Glauber dynamics of a lattice gas on the anisotropic triangular lattice

Every site of the anisotropic triangular lattice (each site has 4 slanted bonds and 2 horizontal bonds) has a particle (●) or none (○). A configuration's weight has a factor 2 per slanted bond with both ends occupied, 3 per horizontal bond with both ends occupied and 3 per particle. At rate 1 each site is redrawn given the rest. Bound the generator's least nonzero decay rate Δ, for all large periodic systems whose sides are multiples of 6 cells.

All bounds and ranges are rounded outwards (lower limits down, upper ones up). The percentage width comes from the printed bounds.

Dobrushin's bound. A one-site difference between two coupled copies heals at rate 1. It spreads to a neighbour no faster than its influence, the total variation by which it changes that neighbour's law. So Δ ≥ 1 − Σ influence. Throughout, outside neighbours are treated as independent, even if shared or adjacent, which only adds cases. A site's law, as one neighbour (the partner) changes, with one row for each value of its odds:
other neighbours | odds ●:○ without the partner | P(●) if the partner is ●, ○ | influence
slanted bond (largest only):
slanted ●●●, horizontal ○○ | 24:1 | 48/49, 24/25 | 24/1225
slanted ●●○, horizontal ●○ | 36:1 | 72/73, 36/37 | 36/2701
slanted ●●○, horizontal ○○ | 12:1 | 24/25, 12/13 | 12/325
slanted ●○○, horizontal ●○ | 18:1 | 36/37, 18/19 | 18/703
slanted ●○○, horizontal ○○ | 6:1 | 12/13, 6/7 | 6/91
slanted ○○○, horizontal ●● | 27:1 | 54/55, 27/28 | 27/1540
slanted ○○○, horizontal ●○ | 9:1 | 18/19, 9/10 | 9/190
slanted ○○○, horizontal ○○ | 3:1 | 6/7, 3/4 | 3/28
horizontal bond (largest only):
slanted ●●●●, horizontal ○ | 48:1 | 144/145, 48/49 | 96/7105
slanted ●●●○, horizontal ○ | 24:1 | 72/73, 24/25 | 48/1825
slanted ●●○○, horizontal ● | 36:1 | 108/109, 36/37 | 72/4033
slanted ●●○○, horizontal ○ | 12:1 | 36/37, 12/13 | 24/481
slanted ●○○○, horizontal ● | 18:1 | 54/55, 18/19 | 36/1045
slanted ●○○○, horizontal ○ | 6:1 | 18/19, 6/7 | 12/133
slanted ○○○○, horizontal ● | 9:1 | 27/28, 9/10 | 9/140
slanted ○○○○, horizontal ○ | 3:1 | 9/10, 3/4 | 3/20
Here 1 − (4·3/28 + 2·0.15) gives Δ ≥ 19/70.

Pairs. Minus the generator is a sum H of projectors hₓ = 1 − (conditional average over site x), which commute unless adjacent, so H² ≥ H + Σ{h,h′} over bonds. Also {h,h′} ≥ −c(h + h′), with c the two sites' maximal correlation given the rest. The largest distinct values:
bond | their odds without each other | joint weights | c²
slanted | 3:1, 3:1 | [[18,3], [3,1]] | 9²/(21·4·21·4) = 9/784
horizontal | 3:1, 3:1 | [[27,3], [3,1]] | 18²/(30·4·30·4) = 9/400
So the largest c on each bond equals the largest influence, and this gains nothing on Dobrushin.

The coefficient of h may depend on the other sites, which h leaves alone. An exact check shows {h,h′} + ah + a′h′ ≥ 0 with these a, listed by the site's odds without its partner, for partner ●, ○:
slanted bond: 216:1 → 0.01, 0; 72:1 → 0.01, −0.02; 108:1 → 0.01, −0.01; 24:1 → 0.03, −0.06; 36:1 → 0.02, −0.04; 54:1 → 0.01, −0.02; 27:1 → 0.03, −0.05; 12:1 → 0.06, −0.14; 18:1 → 0.04, −0.08; 6:1 → 0.29, −0.49; 9:1 → 0.2, −0.42; 3:1 → 2.11, 0.05
horizontal bond: 144:1 → 0.01, −0.01; 48:1 → 0.02, −0.03; 72:1 → 0.02, −0.02; 24:1 → 0.03, −0.03; 36:1 → 0.02, −0.02; 12:1 → 0.07, −0.13; 18:1 → 0.05, −0.1; 6:1 → 0.19, −0.29; 9:1 → 0.13, −0.26; 3:1 → 1.99, −0.07
Over its bonds, a site's a add up, for example, to 4·0.01 + 2·0.01 = 0.06 amid slanted ●●●●, horizontal ●●; 4·0.01 − 0.01 + 0.02 = 0.05 amid slanted ●●●●, horizontal ●○; 0 + 3·0.01 + 2·0.02 = 0.07 amid slanted ●●●○, horizontal ●●; −0.02 + 3·0.02 − 0.02 + 0.03 = 0.05 amid slanted ●●●○, horizontal ●○; −2·0.01 + 2·0.01 + 2·0.02 = 0.04 amid slanted ●●○○, horizontal ●●; −2·0.04 + 2·0.04 − 0.02 + 0.07 = 0.05 amid slanted ●●○○, horizontal ●○; −3·0.02 + 0.03 + 2·0.05 = 0.07 amid slanted ●○○○, horizontal ●●. The largest possible sum is 0.07, so Δ ≥ 0.93.

Clusters. A semidefinite program shares the products in H² among the bonds and the connected sets of k sites, so that each set's Σb{h,h′} + Σah is ≥ 0 for every boundary. Then Δ ≥ 1 − Σa, summed over the sets that contain a site.
k | shapes | boundary cases | Δ ≥ (each a constant) | Δ ≥ (each a depends on the neighbours) | unknowns in the latter | seconds
2 | 2 | 133 | 0.271 | 0.9733 | 44 | 0.06
3 | 4 | 2394 | 0.550 | 0.9809 | 274 | 6
Without the positive products of non-neighbours, k = 3 gives 0.9808.

Upper bound. Δ ≤ ⟨H²⟩/⟨H⟩ for any test function. Take Σεₓuₓ, with u = 1, 0 on ●, ○ and ε of one sign. With dₓ = hₓuₓ, the ratio is 1 + 2Σ_bonds Re(ε*ε′)⟨dd′⟩/Σ_sites |ε|²⟨d²⟩. Each average lies between its extremes over all boundary conditions of a surrounding patch:
patch | ⟨d²⟩ | ⟨dd′⟩ slanted | ⟨dd′⟩ horizontal | Δ ≤
10 sites (0.02 s) | 0.00234 to 0.00263 | −0.000008 to −0.000005 | −0.000015 to −0.00001 | 0.9848
14 sites (0.03 s) | 0.00234 to 0.00243 | −0.000007 to −0.000005 | −0.000013 to −0.00001 | 0.9836
20 sites (0.6 s) | 0.002347 to 0.002351 | −0.000006 to −0.000005 | −0.000012 to −0.00001 | 0.9830
Per cell, the last is 1 + (−4·0.000005 − 2·0.00001)/(0.002351). So 0.9809 ≤ Δ ≤ 0.9830, a width of 0.21% of the upper bound.